Proving the ground-state spin of a dimer of edge-sharing t₂g ions with five electrons as the crystal field varies

The cluster has six orbitals and five electrons, with model parameters in eV:
- ions A and B: orbitals xz, yz and xy at ε = 0; U = 4, J = 0.8
Each atom has Σ εᵢnᵢ + U Σ nᵢ↑nᵢ↓, plus Kanamori's (U − 5J/2)nᵢnⱼ − 2J Sᵢ·Sⱼ + J(c†ᵢ↑c†ᵢ↓cⱼ↓cⱼ↑ + h.c.) for each pair of its orbitals. The hopping −t Σσ (c†ᵢσ cⱼσ + h.c.) has t = 1 for A(xy)–B(xy); t = −0.2 for A(xz)–B(yz) and A(yz)–B(xz).

Let H(λ) be this Hamiltonian with λ eV added to the levels of A(xy) and B(xy). E(S) is the finite model's lowest energy with five electrons and total spin S. Which spin is lowest at each point of 2 ≤ λ ≤ 5?

Lower bounds are rounded down (after a tiny safety margin that can shift even round values), intervals where the spin is proved are rounded inwards, and those that contain a crossing outwards. Percentages come from the printed intervals.

Values on a grid prove nothing in between, but each E is a minimum of functions linear in λ, and so is concave. It therefore lies above the chord through any two lower bounds, between their points, and below the straight line ⟨H(λ)⟩ of any one trial state, whose slope is that state's occupation of the raised orbitals. The lower bounds below come from verified Cholesky factorizations (the numbers of multiplets are 84 for S = 3/2 and six for S = 5/2; 0.1 s in all), and the lines from the lowest state at each point, rounded upwards.

λ | E(3/2) ≥ | line above E(3/2) | E(5/2) ≥ | line above E(5/2) | other spins ≥
2 | 7.5556 | 5.5555 + 1.0002λ | 7.3999 | 5.4001 + 1.0001λ | 7.7470
3.5 | 9.0557 | 5.5557 + 1.0001λ | 8.8999 | 5.4001 + 1.0001λ | 9.2472
3.88 | 9.3170 | 9.2297 + 0.0226λ | 9.2799 | 5.4001 + 1.0001λ | 9.3585
4 | 9.3196 | 9.2355 + 0.0211λ | 9.3999 | 5.4001 + 1.0001λ | 9.3612
5 | 9.3361 | 9.271 + 0.0131λ | 10.3999 | 5.4001 + 1.0001λ | 9.3782

The lines above E(3/2) from λ = 4 and 5 meet at λ ≈ 4.438, at a height of 9.3291. The nearest rival chord, under the other spins, is at 9.3686 there and clears both ends too, so S = 3/2 on that whole interval. Between λ = 3.88 and 4, the chord under E(3/2) minus the line 5.4001 + 1.0001λ above E(5/2) goes from 0.036512 to −0.0809, which gives S = 5/2 from 3.88 up to 3.9173. Between λ = 4 and 3.88, the chord under E(5/2) minus the line 9.2355 + 0.0211λ above E(3/2) goes from 0.0800 to −0.037468, which gives S = 3/2 from 4 down to 3.9183. The points were chosen one at a time, each near the middle of a long stretch that was still open. Using every interval's chords and the lines from its two ends, they decide this much:

point added | proved | share of the range left open
2 and 5 | S = 5/2 on (2, 2.38); S = 3/2 on (4.93, 5) | 85%
4 | S = 5/2 on (2, 3.31); S = 3/2 on (3.95, 5) | 21%
3.5 | S = 5/2 on (2, 3.82); S = 3/2 on (3.92, 5) | 3.3%
3.88 | S = 5/2 on (2, 3.9173); S = 3/2 on (3.9183, 5) | 0.033%

The sextet and the quartet cross somewhere in 3.9173 ≤ λ ≤ 3.9183. At λ = 3.88 their lines' slopes are 1.0001 and 0.0226, so raising λ favours the quartet.